3-state Potts model on the Shastry–Sutherland lattice, with J₁, J₂, J₃ and J₄

The infinite Shastry–Sutherland lattice has sites (1,−2), (−2,−1), (2,1), (−1,2), repeated with periods (6,0) and (0,6), with metric R² = x² + y². Each site has one of 3 colours s, and H = Σ J δ(sᵢ, sⱼ), counting each pair once, with couplings labelled by symmetry class.

class | R² | example | pairs per site
1 | 8 | (4,−1) to (2,1) | 1/2
2 | 10 | (2,1) to (−1,2) | 2
3 | 20 | (−2,−1) to (2,1) | 1
4 | 32 | (1,−2) to (5,2) | 1/2

Bound the ground-state energy per site, E₀, for (J₁, J₂, J₃, J₄) = (2, −2, −1, 1), (6, 2, −2, 1), (4, −3, 3, −2), (3, 1, 2, −2), (−10, 2, 5, 4) and (−4, −1, 2, 1).

With spatial averages P = ⟨δ(sᵢ, sⱼ)⟩, the energy per site is E = (1/2)J₁P₁ + 2J₂P₂ + J₃P₃ + (1/2)J₄P₄. An inequality that holds in every state of a small cluster can be averaged over all the cluster's symmetry images. That makes it a linear constraint on these moments in any configuration, periodic or not. Below, a, b, c, … are the values on a cluster's sites, in order, and brackets give the classes of their pairs. Each step adds a constraint that the last optimum violates, and minimizes E again. The steps were picked from a wider search, with the final certificate known.

For (2, −2, −1, 1), E = P₁ − 4P₂ − P₃ + (1/2)P₄. Term by term, E ≥ −5 at the moments (P₁, P₂, P₃, P₄) = (0, 1, 1, 0).
On the triangle a (2,1), b (−1,2), c (1,4) [bc in class 1; ab, ac in 2], weights −1, 1, 1 give ⟨Σ N²⟩ = 3 + 2P₁ − 4P₂ ≥ 1, or L₁ = 1 + P₁ − 2P₂ ≥ 0. Here N is the total weight of the sites of one colour, and 3 integers with a given sum have the least Σ N² when as equal as possible. It was −1 at the last optimum; now linear programming gives E ≥ −4 at (1, 1, 1, 0).
On the triangle a (1,−2), b (2,1), c (5,2) [ab, bc in 2; ac in 4], weights 1, −1, 1 give ⟨Σ N²⟩ = 3 − 4P₂ + 2P₄ ≥ 1, or L₂ = 1 − 2P₂ + P₄ ≥ 0. It was −1; now E ≥ −7/2 at (1, 1, 1, 1).
The certificate is E + 7/2 = L₁ + (1/2)L₂ + (1 − P₂) + (1 − P₃), in which no term is negative. From above, a search of periodic cells suggests colour 1 everywhere. Per cell 2 of 2, 8 of 8, 4 of 4 and 2 of 2 pairs are alike, which matches the optimum, so E₀ = −7/2.
Relative to the ordering energy (a uniformly random configuration’s energy minus this one’s), −7/6 + 7/2 = 7/3, the gap went 64%, 21%, 0, and dropping one constraint reopens it to 43% (L₁) or 21% (L₂). For general couplings the multipliers are J₁/2 on L₁, J₄/2 on L₂, −J₁ − 2J₂ − J₄ on (1 − P₂) and −J₃ on (1 − P₃). Varying J₃ alone, the proof holds for J₃ ≤ 0.

For (6, 2, −2, 1), E = 3P₁ + 4P₂ − 2P₃ + (1/2)P₄. With L₁ and L₂, E ≥ −2 at (0, 0, 1, 0).
On the rhombus a (1,−2), b (4,−1), c (2,1), d (5,2) [bc in 1; ab, ac, bd, cd in 2; ad in 4], unit weights give ⟨Σ N²⟩ = 4 + 2P₁ + 8P₂ + 2P₄ ≥ 4+1+1, or L₃ = −1 + P₁ + 4P₂ + P₄ ≥ 0. It was −1; now E ≥ −3/2 at (0, 0, 1, 1).
On a (−1,2), b (1,−2), c (5,2), d (1,4) [da in 1; ab, cd in 3; bc in 4], one of a = b, b = c, c = d, d ≠ a must fail. Their failure rates obey 2(1 − P₃) + (1 − P₄) + (P₁) ≥ 1, or L₄ = 2 + P₁ − 2P₃ − P₄ ≥ 0. It was −1; now E ≥ −1 at (0, 1/4, 1, 0).
The certificate is E + 1 = L₃ + (1/2)L₄ + (3/2)P₁ + (1 − P₃). Take colour 1 at (5,2), (1,4); colour 2 at (−2,−1), (2,1); otherwise colour 3, with periods (6,6), (6,−6) (8-site cell). Per cell 0 of 4, 4 of 16, 8 of 8 and 0 of 4 pairs are alike, which matches the optimum, so E₀ = −1.
Relative to the ordering energy, 11/6 + 1 = 17/6, the gap went 35%, 18%, 0, and dropping one constraint reopens it to 35% (L₃) or 18% (L₄). As P₄ = −L₄ + P₁ + 2(1 − P₃), and P₄ ≥ 0 always, any configuration within ε of E₀ has 0 ≤ P₄ ≤ 2ε.

For (4, −3, 3, −2), E = 2P₁ − 6P₂ + 3P₃ − P₄. With L₁ to L₄, E ≥ −5 at (1, 1, 0, 1).
On (1,−2), (2,1), (−1,2) [ab, bc in 2; ac in 3], weights 1, −1, 1 give ⟨Σ N²⟩ = 3 − 4P₂ + 2P₃ ≥ 1, or L₅ = 1 − 2P₂ + P₃ ≥ 0. It was −1; now E ≥ −4 at (0, 1/2, 0, 1).
On a (1,−2), b (2,1), c (−1,2), d (5,2), e (1,4), with [ab] for δ(a, b), add these lines, whose means follow the arrows:
  2[ce] → 2P₁
  −([ab] + [bd]) − 2([bc] + [be]) → −6P₂
  2([ac] + [de]) → 4P₃
  −[ad] → −P₄
Over 3⁵ states the least sum is −3, so L₆ = 3 + 2P₁ − 6P₂ + 4P₃ − P₄ ≥ 0. It was −1; now E ≥ −10/3 at (1/3, 2/3, 1/3, 1).
On a (2,−5), b (−1,−4), c (−5,−2), d (1,−2), e (−2,−1), f (4,−1), g (−4,1), k (2,1), l (−1,2), m (5,2), o (1,4), p (−2,5), add:
  3([bd] + [eg] + [fk] + [lo]) → 12P₁
  −([ad] + [ce] + [km] + [lp]) − 4([be] + [df] + [gl] + [ko]) − 7([de] + [dk] + [el] + [kl]) → −48P₂
  7([dl] + [ek]) + 3([af] + [bc] + [gp] + [mo]) → 26P₃
  −2([ae] + [cl] + [dm] + [kp]) → −8P₄
  [bf] + [bg] + [fo] + [go] − ([bk] + [dg] + [eo] + [fl]) → 0, in a further class 5, with R² = 34
Over 3¹² states the least sum is −26, so L₇ = 13 + 6P₁ − 24P₂ + 13P₃ − 4P₄ ≥ 0. It was −2/3; now E ≥ −36/11 at (1/11, 6/11, 3/11, 1).
The certificate is E + 36/11 = (6/11)L₁ + (5/11)L₆ + (1/11)L₇ + (2/11)(1 − P₄). Take colour 1 at (−1,−10), (−10,−5), (2,−5), (−5,−2), (1,−2), (−14,−1), (−2,−1), (2,1), (−1,2), (5,2), (−2,5), (10,5), (1,10), (2,13), (5,14), (1,16); colour 2 at (1,−14), (1,−8), (−2,−7), (4,−7), (5,−4), (−10,1), (−4,1), (8,1), (−7,2), (1,4), (7,4), (4,5), (8,7), (5,8), (11,8), (4,11); otherwise colour 3, with periods (12,−12), (18,18) (48-site cell). Per cell 0 of 24, 48 of 96, 12 of 48 and 24 of 24 pairs are alike, and the moments are (0, 1/2, 1/4, 1), so −36/11 ≤ E₀ ≤ −13/4. The gap, (1/11)·(1/4) = 1/44, comes from L₇ = 1/4. The search did not close it.
Relative to the ordering energy, −2/3 + 13/4 = 31/12, the gap went 68%, 29%, 3.2%, 0.88%, and dropping one constraint widens it to 6.7% (L₁), 2.2% (L₆) or 3.2% (L₇). The simpler choice of colour 1 where y ≡ 2 mod 3; otherwise colour 2 (4-site cell) has moments (0, 1/2, 0, 0), so the certificate's nonzero terms are L₇ = 1 and 1 − P₄ = 1, and it lies (1/11)·1 + (2/11)·1 = 3/11 above the lower bound.

For (3, 1, 2, −2), E = (3/2)P₁ + 2P₂ + 2P₃ − P₄. With L₁ to L₇, E ≥ −1 at (0, 0, 0, 1).
On the square a (1,−2), b (−2,−1), c (2,1), d (−1,2) [ab, ac, bd, cd in 2; ad, bc in 3], unit weights give ⟨Σ N²⟩ = 4 + 8P₂ + 4P₃ ≥ 4+1+1, or L₈ = −1 + 4P₂ + 2P₃ ≥ 0. It was −1; now E ≥ −1/2 at (0, 1/4, 0, 1).
On (1,−2), (−1,2), (5,2) [ab in 3; ac in 4; bc in a further class 6, with R² = 36], weights 1, 1, −1 give ⟨Σ N²⟩ = 3 + 2P₃ − 2P₄ − 2P₆ ≥ 1, or 1 + P₃ − P₄ − P₆ ≥ 0. On a (1,−2), b (2,1), c (−1,2), d (1,4) [cd in 1; ab, bc, bd in 2; ac in 3; ad in 6], unit weights give ⟨Σ N²⟩ = 4 + 2P₁ + 6P₂ + 2P₃ + 2P₆ ≥ 4+1+1, or −1 + P₁ + 3P₂ + P₃ + P₆ ≥ 0. Adding these two cancels P₆ and leaves L₉ = P₁ + 3P₂ + 2P₃ − P₄ ≥ 0. It was −1/4; now E ≥ −1/3 at (0, 1/3, 0, 1).
The certificate is E + 1/3 = (2/3)L₉ + (5/6)P₁ + (2/3)P₃ + (1/3)(1 − P₄). Take colour 1 at (4,−7), (−4,−5), (−7,−4), (1,−2), (10,−1), (2,1), (5,2), (−5,4), (−2,5), (8,7), (−1,8), (7,10); colour 2 at (10,−7), (2,−5), (−1,−4), (7,−2), (−2,−1), (8,1), (−7,2), (1,4), (4,5), (−4,7), (5,8), (−5,10); otherwise colour 3, with periods (18,0), (0,18) (36-site cell). Per cell 0 of 18, 24 of 72, 0 of 36 and 18 of 18 pairs are alike, which matches the optimum, so E₀ = −1/3.
Relative to the ordering energy, 3/2 + 1/3 = 11/6, the gap went 36%, 9.1%, 0, and dropping one constraint reopens it to 9.1% (L₉). For general couplings the multipliers are 2J₂/3 on L₉, (3J₁ − 4J₂)/6 on P₁, (3J₃ − 4J₂)/3 on P₃ and (−4J₂ − 3J₄)/6 on (1 − P₄). Varying J₄ alone, the proof holds for J₄ ≤ −4/3.

For (−10, 2, 5, 4), E = −5P₁ + 4P₂ + 5P₃ + 2P₄. With L₁ to L₉, E ≥ −4 at (1, 1/4, 0, 0).
On (1,−2), (−1,2), (1,4) [bc in 1; ab in 3; ac in 6], weights 1, 1, −1 give ⟨Σ N²⟩ = 3 − 2P₁ + 2P₃ − 2P₆ ≥ 1, or 1 − P₁ + P₃ − P₆ ≥ 0. On a (1,−2), b (2,1), c (−1,2), d (5,2) [ab, bc, bd in 2; ac in 3; ad in 4; cd in 6], unit weights give ⟨Σ N²⟩ = 4 + 6P₂ + 2P₃ + 2P₄ + 2P₆ ≥ 4+1+1, or −1 + 3P₂ + P₃ + P₄ + P₆ ≥ 0. Adding these two cancels P₆ and leaves L₁₀ = −P₁ + 3P₂ + 2P₃ + P₄ ≥ 0. It was −1/4; now E ≥ −11/3 at (1, 1/3, 0, 0).
The certificate is E + 11/3 = (4/3)L₁₀ + (11/3)(1 − P₁) + (7/3)P₃ + (2/3)P₄. Take colour 1 at (−2,−7), (−4,−5), (−1,−4), (1,−2), (4,−1), (2,1), (−7,2), (−5,4), (10,5), (8,7), (5,8), (7,10); colour 2 at (4,−7), (2,−5), (5,−4), (7,−2), (10,−1), (8,1), (−1,2), (1,4), (−2,5), (−4,7), (−7,8), (−5,10); otherwise colour 3, with periods (18,0), (0,18) (36-site cell). Per cell 18 of 18, 24 of 72, 0 of 36 and 0 of 18 pairs are alike, which matches the optimum, so E₀ = −11/3.
Relative to the ordering energy, 2 + 11/3 = 17/3, the gap went 5.9%, 0, and dropping one constraint reopens it to 5.9% (L₁₀). As P₂ = 1/3 + (1/3)L₁₀ − (1/3)(1 − P₁) − (2/3)P₃ − (1/3)P₄, any configuration within ε of E₀ has 1/3 − (1/2)ε ≤ P₂ ≤ 1/3 + (1/4)ε.

For (−4, −1, 2, 1), E = −2P₁ − 2P₂ + 2P₃ + (1/2)P₄. With L₁ to L₁₀, E ≥ −3 at (1, 1/2, 0, 0).
On (1,−2), (−1,2), (1,4) [bc in 1; ab in 3; ac in 6], weights 1, 1, −1 give ⟨Σ N²⟩ = 3 − 2P₁ + 2P₃ − 2P₆ ≥ 1, or 1 − P₁ + P₃ − P₆ ≥ 0. On a (1,−2), b (2,1), c (−1,2), d (5,2) [ab, bc, bd in 2; ac in 3; ad in 4; cd in 6], weights 1, −1, 1, 1 give ⟨Σ N²⟩ = 4 − 6P₂ + 2P₃ + 2P₄ + 2P₆ ≥ 1+1, or 1 − 3P₂ + P₃ + P₄ + P₆ ≥ 0. Adding these two cancels P₆ and leaves L₁₁ = 2 − P₁ − 3P₂ + 2P₃ + P₄ ≥ 0. It was −1/2; now E ≥ −11/4 at (1, 1/2, 0, 1/2).
The certificate is E + 11/4 = (1/4)L₅ + (1/2)L₁₁ + (3/2)(1 − P₁) + (3/4)P₃. Take colour 1 where x − y ≡ 0, 2, 7 mod 9; colour 2 for 1, 3, 5; otherwise colour 3 (12-site cell). Per cell 6 of 6, 12 of 24, 0 of 12 and 3 of 6 pairs are alike, which matches the optimum, so E₀ = −11/4.
Relative to the ordering energy, −1/2 + 11/4 = 9/4, the gap went 11%, 0, and dropping one constraint reopens it to 3.1% (L₅) or 11% (L₁₁). The simpler choice of colour 1 everywhere has moments (1, 1, 1, 1), so the certificate's nonzero terms are L₁₁ = 1 and P₃ = 1, and it lies (1/2)·1 + (3/4)·1 = 5/4 above the lower bound.

The searches whose results were kept took 0.8 s.